A particle in a polyomino of 18 squares

· · A B · ·
· · C D · ·
· E F G H I
J K L M N O
P Q R · · ·

A to R are unit squares. Bound the lowest eigenvalue λ of the continuum −∇² in the lettered region, with ψ = 0 on its walls. Which shared edges matter most to the lower bound?

Bounds are rounded outwards (lower ones down, upper ones up). Gaps, losses and percentages come from the printed bounds.

Enlarging the region lowers λ, so the enclosing 6×5 box gives λ ≥ π²(1/36 + 1/25) ≥ 0.6689. Rounding it into a disc of the same area 18 also lowers it (Faber–Krahn), so λ ≥ 2.4048²π/18 ≥ 1.009. Along a wall-to-wall chord of length ℓ, the kinetic energy is at least π²/ℓ² per unit probability. Summed over the axis-parallel chords through a point, 1/ℓ² is 1/36 + 1/25 = 61/900 in L; 1/25 + 1/25 = 2/25 in F; 1/36 + 1/16 = 13/144 in M; 1/25 + 1/16 = 41/400 in G; 1/36 + 1/9 = 5/36 in K; 1/25 + 1/9 = 34/225 in E and R; and no less in A, B, C, D, H, I, J, N, O, P and Q. So λ ≥ 61π²/900 ≥ 0.6689.

The inscribed 5×2 rectangle EFGHIKLMNO gives λ ≤ 29π²/100 ≤ 2.863. A better trial state mixes the normalized ground states of four rectangles, each extended by zero: u₁ on EFGHIKLMNO (5×2, level 2.863), u₂ on ABCDFGLM (2×4, level 3.085), u₃ on EFKLQR (2×3, level 3.565) and u₄ on JKLPQR (3×2, level 3.565). Where they overlap, (∫uᵢuⱼ, ∫∇uᵢ·∇uⱼ) is (0.442, 0.448) for u₁u₂; (0.369, 0.551) for u₁u₃; (0.105, −0.308) for u₁u₄; (0.140, −0.385) for u₂u₃; (0.0231, −0.170) for u₂u₄; (0.656, 1.44) for u₃u₄. These are rounded to the safe side, and ψ = 10u₁ + 9u₂ + 5u₃ + 5u₄ has ∫ψ² ≥ 405.439 and ∫|∇ψ|² ≤ 841.425, so λ ≤ 2.076.

Hersch's method gives each shared edge its own number p, and adds p∫ψ² over that edge to the energy on one side and −p∫ψ² on the other, which changes nothing in total. Each square then separates into intervals with these Robin coefficients at their ends (∞ at walls), and λ is at least the lowest square's level. The table gives each interval's two coefficients and its ground state, with rounded constants and coordinates measured within the square, and adds up the exact levels, each rounded down.

square | x ends: ground state | y ends: ground state | level ≥
A | (∞, −0.01): sin(1.56x) | (−1.25, ∞): sinh(0.888(1−y)) | 2.447 − 0.789 = 1.658
B | (0.01, ∞): sin(1.58(1−x)) | (−1.27, ∞): sinh(0.925(1−y)) | 2.487 − 0.856 = 1.631
C | (∞, 0.05): sin(1.60x) | (−1, 1.25): sinh(0.963(1−y) + 1.0) | 2.566 − 0.928 = 1.638
D | (−0.05, ∞): sin(1.54(1−x)) | (−0.92, 1.27): sinh(0.858(1−y) + 0.82) | 2.366 − 0.737 = 1.629
E | (∞, −0.9): sin(0.542x) | (−0.51, ∞): sin(1.15(1−y)) | 0.294 + 1.333 = 1.627
F | (0.9, 0.14): cos(0.923x − 0.77) | (0.03, 1): cos(0.882y − 0.034) | 0.852 + 0.777 = 1.629
G | (−0.14, 1.2): cos(0.807x + 0.17) | (0.24, 0.92): cos(0.988y − 0.24) | 0.651 + 0.976 = 1.627
H | (−1.2, 1.22): sinh(1.20(1−x) + 2.4) | (0.33, ∞): sin(1.76(1−y)) | −1.436 + 3.085 = 1.649
I | (−1.22, ∞): sinh(0.831(1−x)) | (−0.07, ∞): sin(1.52(1−y)) | −0.690 + 2.325 = 1.635
J | (∞, −1.54): sinh(1.34x) | (0.55, ∞): sin(1.86(1−y)) | −1.806 + 3.454 = 1.648
K | (1.54, −0.26): sin(0.780x + 0.47) | (0.61, 0.51): cos(1.01y − 0.54) | 0.608 + 1.021 = 1.629
L | (0.26, 0.59): cos(0.879x − 0.29) | (1.31, −0.03): cos(0.924y − 0.96) | 0.772 + 0.853 = 1.625
M | (−0.59, 0.63): sinh(0.572(1−x) + 1.5) | (∞, −0.24): sin(1.40y) | −0.328 + 1.963 = 1.635
N | (−0.63, 1.3): sinh(0.349(1−x) + 0.28) | (∞, −0.33): sin(1.33y) | −0.122 + 1.761 = 1.639
O | (−1.3, ∞): sinh(0.978(1−x)) | (∞, 0.07): sin(1.61y) | −0.956 + 2.605 = 1.649
P | (∞, −0.86): sin(0.639x) | (∞, −0.55): sin(1.11y) | 0.408 + 1.234 = 1.642
Q | (0.86, −0.08): cos(0.748x − 0.85) | (∞, −0.61): sin(1.04y) | 0.559 + 1.082 = 1.641
R | (0.08, ∞): sin(1.62(1−x)) | (∞, −1.31): sinh(0.995y) | 2.624 − 0.990 = 1.634

Hence λ ≥ 1.625, set by L. Subdividing tightens this. Each row below uses the optimal p on its grid for the lower bound, and Rayleigh–Ritz with piecewise biquadratic functions for the upper one. Graded parts grow as 1:3:5:… from both ends.

parts per side | numbers p | functions | lower | upper | gap/upper | time
1 | 25 | 51 | 1.631 | 1.850 | 12% | 9 ms
2 equal | 122 | 245 | 1.720 | 1.830 | 6.0% | 30 ms
4 equal | 532 | 1065 | 1.771 | 1.822 | 2.8% | 50 ms
8 equal | 2216 | 4433 | 1.796 | 1.818 | 1.2% | 0.2 s
8 graded | 2216 | 4433 | 1.804 | 1.817 | 0.72% | 0.2 s
16 graded | 9040 | 18081 | 1.8124 | 1.8158 | 0.19% | 1.3 s

The certificate's 1.625 closes 76% of the gap between Faber–Krahn's 1.009 and the upper bound 1.8158.

The undivided squares give 1.631 with optimal p. Here one edge at a time is held at p = 0, a plain Neumann cut, and the others are re-optimized.

edge | size of its best p | λ ≥ | loss
L–R | 1.31 | 1.463 | 0.168
C–F | 1.00 | 1.493 | 0.138
G–H | 1.21 | 1.494 | 0.137
E–F | 0.91 | 1.505 | 0.126
J–K | 1.55 | 1.507 | 0.124
D–G | 0.92 | 1.519 | 0.112
L–M | 0.60 | 1.559 | 0.072
K–Q | 0.61 | 1.584 | 0.047
E–K | 0.50 | 1.593 | 0.038
B–D | 1.27 | 1.609 | 0.022
A–C | 1.26 | 1.610 | 0.021
K–L | 0.26 | 1.612 | 0.019
M–N | 0.63 | 1.612 | 0.019
P–Q | 0.86 | 1.615 | 0.016

No other edge costs more than the last row.